Five protons in the 0h11/2 shell with a Gaussian force: bounds on the lowest I = 7/2 level

Five protons occupy one j = 11/2 orbit, a finite basis of 12 states, as in the simplest model of ¹⁵¹Tm on a ¹⁴⁶Gd core. In MeV,
H = −2 n₀ − 1.69 n₂ − 1.21 n₄ − 0.81 n₆ − 0.52 n₈ − 0.28 n₁₀,
where n_J counts the pairs of angular momentum J = 0, 2, …, 10. The pair energies come, scaled and rounded, from an attraction ∝ exp(−r²/μ²) that acts only in even partial waves, with μ = 2 in units of the oscillator length. Bound E, the lowest of the four levels with total spin I = 7/2.

Bounds are rounded outwards (lower ones down, upper ones up), and the certificate's collected terms down. Gaps and percentages come from the printed numbers.

⟨H⟩ depends only on the mean n_J ≥ 0, so minimizing it under any conditions that every state obeys bounds E from below. There are 5·4/2 = 10 pairs, so E ≥ 10·(−2) = −20. Written as a sum over pairs, I² fixes X = 6 n₂ + 20 n₄ + 42 n₆ + 72 n₈ + 110 n₁₀ at I(I + 1) + 5·3·j(j + 1) = 63/4 + 2145/4 = 552. These sum rules give −11.37, at n₀ = 274/55 and n₁₀ = 276/55.

The square of the rank-k multipole operator (k = 2, …, 11) can't be negative. Recoupled into pairs, it is G_k = 5 + 2 Σ R_k(J) n_J ≥ 0, with R_k(J) = −12{11/2 11/2 J; 11/2 11/2 k} (a 6j symbol). With v particles unpaired (the seniority), the quasi-spin Casimir gives n₀ = (5 − v)(9 − v)/24. The levels divide into 1 with v = 3 and 3 with v = 5, so n₀ ≤ 1/2.

Of these 11 inequalities the minimum violates six. Each step imposes the violated one that raises the bound most. Only the closest runners-up are named, and bounds come from the unrounded minima.
1. G₃ = 5 − (6006 n₀ + 3198 n₂ − 1058 n₄ − 2730 n₆ + 294 n₈ + 2574 n₁₀)/3003 is −9.26 there. Imposing G₃ ≥ 0 gives E ≥ −9.38, at n₀ ≈ 2.666, n₆ ≈ 3.747 and n₁₀ ≈ 3.588. In its place, G₁₁ (which was −5.0) would give −9.65, n₀ ≤ 1/2 would give −10.35 and G₅ (which was −8.3) would give −10.45.
2. Imposing n₀ ≤ 1/2 gives E ≥ −9.29, at n₀ = 1/2, n₂ ≈ 2.978, n₆ ≈ 2.696 and n₁₀ ≈ 3.826. In its place, G₅ (which was −5.3) would give −9.33, G₉ (which was −3.3) would give −9.34 and G₁₁ (which was −0.52) would give −9.34.
3. G₅ = 5 − (14586 n₀ − 102 n₂ − 5695 n₄ + 4953 n₆ − 2445 n₈ + 4851 n₁₀)/7293 is −0.334 there. Imposing G₅ ≥ 0 gives E ≥ −9.29, at n₀ = 1/2, n₂ ≈ 2.87, n₄ ≈ 0.280, n₆ ≈ 2.49 and n₁₀ ≈ 3.86.
Now all 11 hold. For a certificate, subtract the conditions with rounded multipliers, collect terms, and give all 10 pairs the lowest coefficient:
H ≥ H − 0.2068 G₃ − 0.03095 (1/2 − n₀) − 0.003299 G₅ − 0.01317 (X − 552)
≥ 6.2038 − 1.5489 n₀ − 1.5489 n₂ − 1.5489 n₄ − 1.5489 n₆ − 1.4491 n₈ − 1.5493 n₁₀
≥ 6.2038 − 10·1.5493 ≥ −9.29.
Leaving out one group at a time, the linear program falls to −10.35 without the odd-rank G_k and to −9.33 without seniority, and can spare the even-rank G_k.

Trial states in this sector bound E from above. The one of seniority 3, with n_J ≈ 0.50, 1.11, 2.10, 1.89, 1.56, 2.83, gives E ≤ −8.56. One of greatest G₂, with n_J ≈ 0.05, 2.32, 1.61, 1.71, 1.04, 3.27, gives E ≤ −8.81. The best I = 7/2 vector in 43 determinants (6 ms), with n_J ≈ 0.01, 2.46, 1.49, 1.63, 1.20, 3.20, gives E ≤ −8.82. The best vector's excess of 0.47 MeV over −9.29 comes from the certificate's terms (multiplier times value in the unrounded state), led by 0.2068·1.51 for G₃ (66%), 0.1002·1.20 for n₈ (26%), 0.03095·0.490 for (1/2 − n₀) (3%) and 0.003299·3.35 for G₅ (2%). The other 3% is rounding and smaller terms.

For O of the form a†a†a† (T1) or a†a†a (T2), the three-body terms of O†O + OO† ≥ 0 cancel, which leaves 28 matrix conditions on the n_J, of size ≤ 6. Step 3 violates 17, above all T2 at rank 5/2. That one implies −120 n₀ − 39 n₂ + 186 n₄ + 14 n₆ + 86 n₈ − 58 n₁₀ ≥ 0, where step 3 has −309, and this cut alone gives −9.28. With all 28, a minimum (uncertified) has n_J ≈ 0.50, 2.00, 1.52, 1.62, 1.01, 3.36.
conditions | E ≥ | gap | time
sum rules | −11.37 | 145% | <1 ms
linear program | −9.29 | 27% | <1 ms
+ T1 | −9.22 | 23% | 20 ms
+ T2 | −9.00 | 10% | 50 ms
Gaps to the upper bound are shares of the 1.76 MeV of binding below −7.06, the mean energy of all states. So −9.00 ≤ E ≤ −8.82 MeV, with the lower bound from the T2 row, whose own certificate isn't printed.

Adding ⟨H⟩ ≤ −8.82 and extremizing each n_J encloses its mean in the true lowest state.
J | linear program | + T1, T2
0 | 0.00 to 0.50 | 0.00 to 0.50
2 | 0.64 to 3.62 | 1.21 to 2.73
4 | 0.00 to 4.32 | 0.66 to 2.90
6 | 0.00 to 3.67 | 0.53 to 2.36
8 | 0.00 to 4.54 | 0.69 to 2.86
10 | 1.63 to 4.22 | 2.44 to 3.44
An average state has n₂ = 25/33, so the lowest one has at least 1.5 times as many J = 2 pairs.